Ground-state bootstrap of coupled anharmonic modes

On the whole of ℝ³, with ħ = 1, H = ½(p_x² + p_y² + p_z²) + V and
  V = x² + 0.5x⁴ + 0.5y² + y⁴ − 0.5z² + 0.1z⁴ − 0.5x²y² − 0.5xz − 0.5xz² + 0.25y²z².
Bound the ground energy E₀ on both sides.

Bounds, including derived ones, are rounded outwards (lower ones down, upper ones up). Widths, growth factors and percentages come from the printed numbers.

The ground state is invariant under y → −y. The partial derivatives of V are
  V_x = 2x³ − xy² − 0.5z² + 2x − 0.5z
  V_y = −x²y + 4y³ + 0.5yz² + y
  V_z = 0.5y²z + 0.4z³ − xz − 0.5x − z
Stationarity, ⟨[H, O]⟩ = 0, gives
  O = xp_x: ⟨p_x²⟩ = 2⟨x⁴⟩ − ⟨x²y²⟩ − 0.5⟨xz²⟩ + 2⟨x²⟩ − 0.5⟨xz⟩
  O = yp_y: ⟨p_y²⟩ = −⟨x²y²⟩ + 4⟨y⁴⟩ + 0.5⟨y²z²⟩ + ⟨y²⟩
  O = zp_z: ⟨p_z²⟩ = 0.5⟨y²z²⟩ + 0.4⟨z⁴⟩ − ⟨xz²⟩ − 0.5⟨xz⟩ − ⟨z²⟩
  O = p_x: 2⟨x³⟩ − ⟨xy²⟩ − 0.5⟨z²⟩ + 2⟨x⟩ − 0.5⟨z⟩ = 0
  O = p_z: 0.5⟨y²z⟩ + 0.4⟨z³⟩ − ⟨xz⟩ − 0.5⟨x⟩ − ⟨z⟩ = 0
So E₀ = ⟨ε⟩, with ε = 1.5x⁴ − 1.5x²y² + 3y⁴ + 0.75y²z² + 0.3z⁴ − 1.25xz² + 2x² − xz + y² − z².

Every state has ⟨O†O⟩ ≥ 0, and the ground state also has ⟨O†[H, O]⟩ ≥ 0, as O cannot lower its energy. For O = ∂_x + W, with a polynomial W, these are ⟨P⟩ ≥ 0 and ⟨N⟩ ≥ 0, where
  P = xV_x + W² − W_x, N = ½V_xx − 2WV_x + 0.5|∇W|², and likewise in the other variables.

From below:
  O = ∂_x − 0.05 + 1.4x − 0.27z + 0.58x² + 0.04xz − 0.21y² − 0.22z²: P₁ = 2.3364x⁴ + 0.0464x³z − 1.2436x²y² − 0.2536x²z² − 0.0168xy²z − 0.0176xz³ + 0.0441y⁴ + 0.0924y²z² + 0.0484z⁴ + 1.624x³ − 0.2012x²z − 0.588xy² − 1.1376xz² + 0.1134y²z + 0.1188z³ + 3.902x² − 1.26xz + 0.021y² + 0.0949z² − 1.3x − 0.013z − 1.3975
  O = ∂_y + 1.8y + 0.04xy + 0.02yz: P₂ = −0.9984x²y² + 0.0016xy²z + 4y⁴ + 0.5004y²z² + 0.144xy² + 0.072y²z + 4.24y² − 0.04x − 0.02z − 1.8
  O = ∂_z − 0.77 − 0.91x + 0.12z + 0.63x² − 0.03xz + 0.22y² + 0.2z²: P₃ = 0.3969x⁴ − 0.0378x³z + 0.2772x²y² + 0.2529x²z² − 0.0132xy²z − 0.012xz³ + 0.0484y⁴ + 0.588y²z² + 0.44z⁴ − 1.1466x³ + 0.2058x²z − 0.4004xy² − 1.3712xz² + 0.0528y²z + 0.048z³ − 0.1421x² − 0.6722xz − 0.3388y² − 1.2936z² + 1.4314x − 0.5848z + 0.4729
  ε − 0.5P₁ − 0.5P₂ − 0.5P₃ = 0.13335x⁴ − 0.0043x³z − 0.5176x²y² + 0.00035x²z² + 0.0142xy²z + 0.0148xz³ + 0.95375y⁴ + 0.1596y²z² + 0.0558z⁴ − 0.2387x³ − 0.0023x²z + 0.4222xy² + 0.0044xz² − 0.1191y²z − 0.0834z³ + 0.12005x² − 0.0339xz − 0.9611y² − 0.40065z² − 0.0457x + 0.3089z + 1.3623
This equals 0.36 + vᵀGv, where the positive pivots of G's Gaussian elimination show that it is a sum of squares:
  v = (z², y², xz, x², z, x, 1), G = [0.0558, 0.0798, 0.0074, −0.0023, −0.0417, 0.0095, −0.219; 0.0798, 0.95375, 0.0071, −0.2588, −0.05955, 0.2111, −0.48055; 0.0074, 0.0071, 0.00495, −0.00215, −0.0073, −0.00089, −0.0183; −0.0023, −0.2588, −0.00215, 0.13335, −0.00026, −0.11935, −0.003; −0.0417, −0.05955, −0.0073, −0.00026, 0.03735, 0.00135, 0.15445; 0.0095, 0.2111, −0.00089, −0.11935, 0.00135, 0.12605, −0.02285; −0.219, −0.48055, −0.0183, −0.003, 0.15445, −0.02285, 1.0023], pivots ≈ 0.056, 0.84, 0.0040, 0.053, 0.0052, 0.0071, 0.013
Hence E₀ ≥ 0.36.

From above:
  O = ∂_x + 2.1x − 0.1z: N₄ = −8.4x⁴ + 0.4x³z + 4.2x²y² − 0.2xy²z + 2.1xz² − 0.1z³ − 5.4x² + 2.5xz − 0.5y² − 0.1z² + 3.21
  O = ∂_y + 2.6y: N₅ = 5.2x²y² − 20.8y⁴ − 2.6y²z² − 0.5x² + 0.8y² + 0.25z² + 3.88
  O = ∂_z − 0.1x + 0.9z: N₆ = 0.1xy²z + 0.08xz³ − 0.9y²z² − 0.72z⁴ − 0.2x²z + 1.8xz² − 0.1x² + 0.7xz + 0.25y² + 2.4z² − 0.5x − 0.09
  −ε − 0.28N₄ − 0.21N₅ − 0.43N₆ − 0.08V_x = 0.852x⁴ − 0.112x³z − 0.768x²y² + 0.013xy²z − 0.0344xz³ + 1.368y⁴ + 0.183y²z² + 0.0096z⁴ − 0.16x³ + 0.086x²z + 0.08xy² − 0.112xz² + 0.028z³ − 0.34x² − 0.001xz − 1.1355y² − 0.0165z² + 0.055x + 0.04z − 1.6749
This equals −2.16 + Σ vᵀGv:
  v = (z², y², xz, x², z, x, 1), G = [0.0096, 0.0744, −0.0172, −0.03, 0.014, −0.0185, −0.0274; 0.0744, 1.368, −0.0223, −0.4035, 0, 0.04, −0.56775; −0.0172, −0.0223, 0.06, −0.056, −0.0375, 0.0764, 0.0473; −0.03, −0.4035, −0.056, 0.852, −0.0334, −0.08, −0.223; 0.014, 0, −0.0375, −0.0334, 0.0383, −0.0478, 0.02; −0.0185, 0.04, 0.0764, −0.08, −0.0478, 0.106, 0.0275; −0.0274, −0.56775, 0.0473, −0.223, 0.02, 0.0275, 0.4851], pivots ≈ 0.0096, 0.79, 0.014, 0.18, 0.0023, 0.0044, 0.035
  v = (yz, xy), G = [0.0342, 0.0288; 0.0288, 0.039], pivots ≈ 0.034, 0.015
Hence E₀ ≤ 2.16.

Give weight 1 to x, y and z and weight 2 to each momentum. Both conditions, for all O up to a total weight, and stationarity, for products of two such O, form a semidefinite program in the moments. Its least and greatest ⟨H⟩ bound E₀, and its duals are checked exactly. The width between the bounds is relative to the zero-point energy, E₀ − min V ≈ 3.16.

constraints | free moments | lower | upper | width | seconds
⟨V⟩ with position moments only | 21 | −2.1480 | none | — | 0.02
weight 2, without ⟨O†[H, O]⟩ ≥ 0 | 18 | 0.49 | none | — | 0.04
weight 2 (13 operators) | 28 | 0.49 | 2.05 | 0.49 | 0.06
weight 3 (32 operators) | 78 | 0.987 | 1.58 | 0.19 | 0.5
weight 4 (71 operators) | 149 | 1.01085 | 1.090 | 0.025 | 6
weight 5 (140 operators) | 297 | 1.0112468 | 1.01138 | 4.2×10⁻⁵ | 62

Trial states give E₀ ≤ 1.13 (Hartree product) and E₀ ≤ 1.0112538 (24 oscillator states a variable). The bootstrap's upper bound passes the first at weight 4.

With constraints left out at weight 3, each bound's distance from the opposite end of the best interval, [1.0112468, 1.0112538], grows by the factor in brackets:

restriction | lower | upper
momenta appear in no product | 0.961 (×2.1) | 2.03 (×1.8)
no O above weight 2 mixes three variables | 0.987 (×1.0) | 1.58 (×1.0)
⟨O†[H, O]⟩ ≥ 0 only to weight 2, stationarity kept | 0.49 (×21) | 2.05 (×1.8)
⟨O†O⟩ only to weight 2 | 0.49 (×21) | 1.99 (×1.7)
no O of weight 3 acts on z | 0.68 (×14) | 1.66 (×1.1)

The same constraints bound other means. The further columns are uncertified.

mean of | certified at weight 3 | a loose optimum at weight 2, without ⟨O†[H, O]⟩ ≥ 0 | Hartree product state
x | [0.10, 0.70] | 0.42 | 0.72
z | [−0.9, 1.9] | 0.33 | 1.89
x² | [0.31, 0.74] | 0.60 | 0.73
y² | [0.226, 0.254] | 0.28 | 0.23
z² | [1.3, 4.0] | 3.52 | 3.89
x²y² | [0.076, 0.177] | 0.17 | 0.17
y²z² | [0.30, 0.90] | 0.96 | 0.89
xz | [−0.1, 1.4] | 0.87 | 1.36
x⁴ | [0.28, 1.05] | 0.65 | 1.00

The covariance of x² and y² is in [−0.12, 0.11], which leaves its sign open. A Gaussian with variances 0.2, 0.22 and 0.28, centred at (0.72, 0, 1.9), gives E₀ ≤ 1.158, above the best upper bound by 4.6% of the zero-point energy. The harmonic approximation min V + ½Σω, with min V ≈ −2.1480 and ω ≈ 1.665, 1.723, 3.088, gives 1.09, which is provably too high.